A waveguide of width 3 with one bulge

x | 0 | 2 | 8 | 14 | 17 | 19 | 22 | 23
ceiling | 3 | 1 | 0 | 4 | 1 | 2 | 3 | 3
floor | 0 | 0 | −1 | 0 | −1 | 0 | 1 | 0

Two hard walls run straight between these heights, and level beyond them. Bound the eigenvalues λₙ of −∇² below the continuum.

Bounds are rounded outwards (lower ones down, upper ones up).

The continuum's edge is π²/9 = 1.096623. A cross-section of width w costs at least V = π²/w², so the lowest level of −f″ + Vf is a lower bound. Trial states f(x) times the local transverse ground state instead see W = V + (π²(a² + ab + b²)/3 + (a − b)²/4)/w², where a and b are the floor's and ceiling's slopes. So every level of −f″ + Wf is an upper bound (Born–Huang).

x | w | a, b | Ww²
0 to 2 | 3 to 1 | 0, −1 | 4π²/3 + 1/4 = 13.41
2 to 8 | 1 | −1/6, −1/6 | 37π²/36 = 10.14
8 to 14 | 1 to 4 | 1/6, 2/3 | 43π²/36 + 1/16 = 11.85
14 to 17 | 4 to 2 | −1/3, −1 | 40π²/27 + 1/9 = 14.73
17 to 19 | 2 | 1/2, 1/2 | 5π²/4 = 12.34
19 to 22 | 2 | 1/3, 1/3 | 10π²/9 = 10.97
22 to 23 | 2 to 3 | −1, 0 | 4π²/3 + 1/4 = 13.41

At the energy edge − κ², the solution that decays on the left starts with f′/f = κ. By Sturm, a level lies lower exactly if f has a node or ends with f′/f < −κ. In unit steps, integrate with each step's least V at κ = 0.42, and with its largest W at κ = 0. The integration carries unrounded values.

to x | w there | least V | f′/f | largest W | f′/f
1 | 2 | 1.097 | 0.420 | 3.352 | 1.360
2 | 1 | 2.467 | 1.146 | 13.409 | 3.506
3 | 1 | 9.870 | 2.985 | 10.144 | 3.009
4 | 1 | 9.870 | 2.992 | 10.144 | 3.008
5 | 1 | 9.870 | 2.992 | 10.144 | 3.008
6 | 1 | 9.870 | 2.992 | 10.144 | 3.008
7 | 1 | 9.870 | 2.992 | 10.144 | 3.008
8 | 1 | 9.870 | 2.992 | 10.144 | 3.008
9 | 3/2 | 4.386 | 1.883 | 11.851 | 3.279
10 | 2 | 2.467 | 1.287 | 5.267 | 2.058
11 | 5/2 | 1.579 | 0.888 | 2.963 | 1.402
12 | 3 | 1.097 | 0.573 | 1.896 | 0.963
13 | 7/2 | 0.806 | 0.285 | 1.317 | 0.616
14 | 4 | 0.617 | −0.041 | 0.967 | 0.292
15 | 10/3 | 0.617 | −0.397 | 1.326 | 0.398
16 | 8/3 | 0.888 | −0.717 | 2.072 | 0.877
17 | 2 | 1.388 | −0.826 | 3.683 | 1.571
18 | 2 | 2.467 | 0.518 | 3.084 | 1.419
19 | 2 | 2.467 | 1.162 | 3.084 | 1.410
20 | 2 | 2.467 | 1.237 | 2.742 | 1.292
21 | 2 | 2.467 | 1.243 | 2.742 | 1.283
22 | 2 | 2.467 | 1.244 | 2.742 | 1.283
23 | 3 | 1.097 | 0.648 | 3.352 | 1.490

The first ends above −0.42 with no node, so no level is below 0.9202. The second fails to show binding. These and finer steps give these levels, where with V only the first is a bound:

step | levels with V | with W
1 | 0.9254 | unbound
1/4 | 1.0116 | unbound
1/32 | 1.0422 | unbound

Neumann cuts at x = 0 and 23 leave level 1 at or above 1.217, so no level lies below the edge. The stepped V also has one spurious level.